Anisotropic chiral two-photon Rabi model with a Kerr term: seventh level of a sector

A doublet (σz = ±1, σ₊ = σ₋† = |↑⟩⟨↓|) couples to untruncated oscillators a and b. In units of a's quantum,
H = a†a + 1.25b†b + 0.25σz + 0.02a†²a² + 0.25(a²σ₊ + a†²σ₋) + 0.3(b†²σ₊ + b²σ₋).
Enclose the seventh-lowest eigenvalue E among the states that H connects to |0,0,↓⟩ (no quanta in a, none in b).

Bounds are rounded outwards (lower ones down, upper ones up). Gaps come from the printed numbers.

a²σ₊ annihilates |0,0,↓⟩, and b†²σ₊ and a†²σ₋ alternately generate |0,0,↓⟩, |0,2,↑⟩, |2,2,↓⟩, |2,4,↑⟩, |4,4,↓⟩, …. In this chain d(n) = ⟨n|H|n⟩ and β(n) = ⟨n−1|H|n⟩², counting sites from 0.
|2j,2j,↓⟩: d(2j) = 2j + 1.25(2j) − 0.25 + 0.02(2j)(2j−1) = 0.08j² + 4.46j − 0.25, β(2j) = 0.0625(2j)(2j−1).
|2j,2j+2,↑⟩: d(2j+1) = 2j + 1.25(2j+2) + 0.25 + 0.02(2j)(2j−1) = 0.08j² + 4.46j + 2.75, β(2j+1) = 0.09(2j+2)(2j+1).
Thus d = −0.25, 2.75, 4.29, 7.29, 8.99, 11.99, 13.85, 16.85, … and β = 0, 0.18, 0.125, 1.08, 0.75, 2.7, 1.875, 5.04, ….

For any weight q > 0, a link can lower the energy by at most qψ(n)² + (β/q)ψ(n−1)², by a completed square. So H ≥ diag R, with R(n) = d(n) − q(n) − β(n+1)/q(n+1) and q(0) = 0. For the tail, q(2j) = 0.25(2j) and q(2j+1) = 0.6(2j+2) give
R(2j) = 0.08j² + 4.46j − 0.25 − 0.25(2j) − 0.15(2j+1) = 0.08j² + 3.66j − 0.4,
R(2j+1) = 0.08j² + 4.46j + 2.75 − 0.6(2j+2) − 0.25(2j+1) = 0.08j² + 2.76j + 1.3.
Beyond site 11, R(n) ≥ R(13) = 20.74 ≥ x = 13.605, so there the pivots of H − x, eliminated inwards by p(n) = d(n) − x − β(n+1)/p(n+1), are at least q(n). From q(12) = 3, rounding down:
p(11): 13.445 − 8.25/3 → 10.695
p(10): 10.445 − 11.88/10.695 → 9.334
p(9): 8.265 − 5.625/9.334 → 7.662
p(8): 5.265 − 8.1/7.662 → 4.207
p(7): 3.245 − 3.5/4.207 → 2.413
p(6): 0.245 − 5.04/2.413 → −1.844
p(5): −1.615 + 1.875/1.844 → −0.599
p(4): −4.615 + 2.7/0.599 → −0.108
p(3): −6.315 + 0.75/0.108 → 0.629
p(2): −9.315 − 1.08/0.629 → −11.033
p(1): −10.855 + 0.125/11.033 → −10.844
p(0): −13.855 + 0.18/10.844 → −13.839
With six negative pivots, Sylvester's law of inertia allows at most six levels below x, so E ≥ 13.605.

Cutting the chain after site 11 can only raise each level (Ritz). At x = 13.607, rounding up:
p(11): 13.443 → 13.443
p(10): 10.443 − 11.88/13.443 → 9.56
p(9): 8.263 − 5.625/9.56 → 7.675
p(8): 5.263 − 8.1/7.675 → 4.208
p(7): 3.243 − 3.5/4.208 → 2.412
p(6): 0.243 − 5.04/2.412 → −1.846
p(5): −1.617 + 1.875/1.846 → −0.601
p(4): −4.617 + 2.7/0.601 → −0.124
p(3): −6.317 + 0.75/0.124 → −0.268
p(2): −9.317 + 1.08/0.268 → −5.287
p(1): −10.857 + 0.125/5.287 → −10.833
p(0): −13.857 + 0.18/10.833 → −13.84
Seven are negative, so E < 13.607.

Likewise, with more digits and enough sites to converge, for levels 1 to 8:
level | uncoupled | lower | upper
1 | −0.25 | −0.3094 | −0.3093
2 | 2.75 | 2.7167 | 2.7168
3 | 4.29 | 4.0402 | 4.0403
4 | 7.29 | 7.1012 | 7.1013
5 | 8.99 | 8.6973 | 8.6974
6 | 11.99 | 11.5714 | 11.5715
7 | 13.85 | 13.6063 | 13.6064
8 | 16.85 | 16.1775 | 16.1776
Levels 2 and 3 stay at least 1.32 apart.

Levels 6 to 8 have the mean spacing D ≈ 2.30. Each row is a separate certificate, whose pivots keep more digits than the worked ones.
last site kept | lower (pivots) | upper (chain cut there) | gap/D | time
6 | 10.30 (tail) | 14.70 | 1.9 | 3 ms
7 | 13.38 | 13.78 | 0.17 | 4 ms
9 | 13.593 | 13.610 | 0.0074 | 5 ms
10 | 13.60606 | 13.60664 | 2.5e-4 | 5 ms
12 | 13.6063404 | 13.6063423 | 8.3e-7 | 4 ms
14 | 13.6063414939 | 13.6063414969 | 1.3e-9 | 4 ms
(tail): set by the least R further out.

The uncertified eigenvector's largest weights are 44% on |4,6,↑⟩, 24% on |6,6,↓⟩ and 21% on |6,8,↑⟩, with ⟨a†a⟩ ≈ 5.09, ⟨b†b⟩ ≈ 6.41 and ⟨σz⟩ ≈ 0.314.